A conformal image of the disc, of degree 7

The region is the image of |z| < 1 under f = z + 3z²/8 + z³/4 + z⁴/8 + z⁵/10 + z⁶/24 + z⁷/28. Bound the lowest eigenvalue λ of the continuum −∇² with a hard wall.

Bounds are rounded outwards (lower ones down, upper ones up). Gaps and percentages come from the printed bounds.

Here f′ = 1 + 3z/4 + 3z²/4 + z³/2 + z⁴/2 + z⁵/4 + z⁶/4. As (1 − z)f′ = 1 − z/4 − z³/4 − z⁵/4 − z⁷/4 has a positive real part, f is close-to-convex and so one-to-one (Kaplan). Pulled back to the disc, with z = r exp(iθ), the problem is −∇²ψ = λ|f′|²ψ. The area is π(1 + 9/32 + 3/16 + 1/16 + 1/20 + 1/96 + 1/112) ≤ 1.60060π, so with j = 2.4048255…, Faber–Krahn gives λ ≥ j²/1.60060 ≥ 3.613. The trial state 1 − r² gives λ ≤ 1/(1/6 + 3/128 + 3/320 + 1/480 + 1/840 + 1/5376 + 1/8064) ≤ 4.925. The torsion function solves −∇²w₁ = |f′|² term by term:

source | term of w₁ | ∫source×w₁/π
1 | (1 − r²)/4 | 85/512
9r²/16 | 9(1 − r⁴)/256 | 0.03241
9r⁴/16 | (1 − r⁶)/64 | 0.01663
r⁶/4 | (1 − r⁸)/256 | 0.00451
r⁸/4 | (1 − r¹⁰)/400 | 0.00305
r¹⁰/16 | (1 − r¹²)/2304 | 0.00055
r¹²/16 | (1 − r¹⁴)/3136 | 0.00042
3r/2 × cos θ | 3(r − r³)/16 × cos θ | 0.03807
9r³/8 × cos θ | 3(r − r⁵)/64 × cos θ | 0.01478
3r⁵/4 × cos θ | (r − r⁷)/64 × cos θ | 0.00605
r⁷/2 × cos θ | (r − r⁹)/160 × cos θ | 0.00274
r⁹/4 × cos θ | (r − r¹¹)/480 × cos θ | 0.00099
r¹¹/8 × cos θ | (r − r¹³)/1344 × cos θ | 0.00038
3r²/2 × cos 2θ | (r² − r⁴)/8 × cos 2θ | 19/1536
3r⁴/4 × cos 2θ | 3(r² − r⁶)/128 × cos 2θ | 0.00379
3r⁶/4 × cos 2θ | (r² − r⁸)/80 × cos 2θ | 0.00257
r⁸/4 × cos 2θ | (r² − r¹⁰)/384 × cos 2θ | 0.00062
r¹⁰/4 × cos 2θ | (r² − r¹²)/560 × cos 2θ | 0.00047
r³ × cos 3θ | (r³ − r⁵)/16 × cos 3θ | 0.00276
3r⁵/4 × cos 3θ | 3(r³ − r⁷)/160 × cos 3θ | 0.00140
3r⁷/8 × cos 3θ | (r³ − r⁹)/192 × cos 3θ | 0.00051
r⁹/4 × cos 3θ | (r³ − r¹¹)/448 × cos 3θ | 0.00026
r⁴ × cos 4θ | (r⁴ − r⁶)/20 × cos 4θ | 0.00122
3r⁶/8 × cos 4θ | (r⁴ − r⁸)/128 × cos 4θ | 0.00033
3r⁸/8 × cos 4θ | (r⁴ − r¹⁰)/224 × cos 4θ | 0.00025
r⁵/2 × cos 5θ | (r⁵ − r⁷)/48 × cos 5θ | 0.00019
3r⁷/8 × cos 5θ | 3(r⁵ − r⁹)/448 × cos 5θ | 0.00011
r⁶/2 × cos 6θ | (r⁶ − r⁸)/56 × cos 6θ | 0.00008

The last column adds up to m₁ ≤ 0.31353. The disc with the same torsional rigidity πm₁ has a lower level (Kohler-Jobin), so λ ≥ j²/√(8m₁) ≥ 3.6515. Iterate −∇²wₙ₊₁ = |f′|²wₙ exactly, with mₙ = ∫|f′|²wₙ/π and m₀ = area/π. Then wₙ has the energy m₂ₙ₋₁/m₂ₙ, an upper bound, and the variance m₂ₙ₋₂/m₂ₙ − (m₂ₙ₋₁/m₂ₙ)². From below, Payne–Rayner's (∫ψ)² ≥ (4π/λ)∫ψ² gives λ²ⁿ⁺¹ ≥ 4/m₂ₙ, and Temple can use λ₂ ≥ 7.22, twice Faber–Krahn's bound (Krahn–Szegő).

n | m₂ₙ₋₁ | m₂ₙ | variance | Payne–Rayner | Temple | upper | Temple's gap/upper | time so far
1 | 0.3135277 | 0.08212604 | 4.915 | 3.6519 | 2.373 | 3.818 | 38% | 5 ms
2 | 0.02220428 | 0.006034849 | 0.071 | 3.6667 | 3.659 | 3.680 | 0.57% | 30 ms
3 | 0.001641796 | 0.0004467397 | 0.0026 | 3.6692 | 3.67433 | 3.67507 | 0.020% | 0.1 s

The best mixtures of the first two, three and four iterates put λ in [3.6660, 3.6757], [3.674851, 3.674887] and [3.674882, 3.674884]. Against the last upper bound, Faber–Krahn is 1.7% too low, and Kohler-Jobin 0.64%.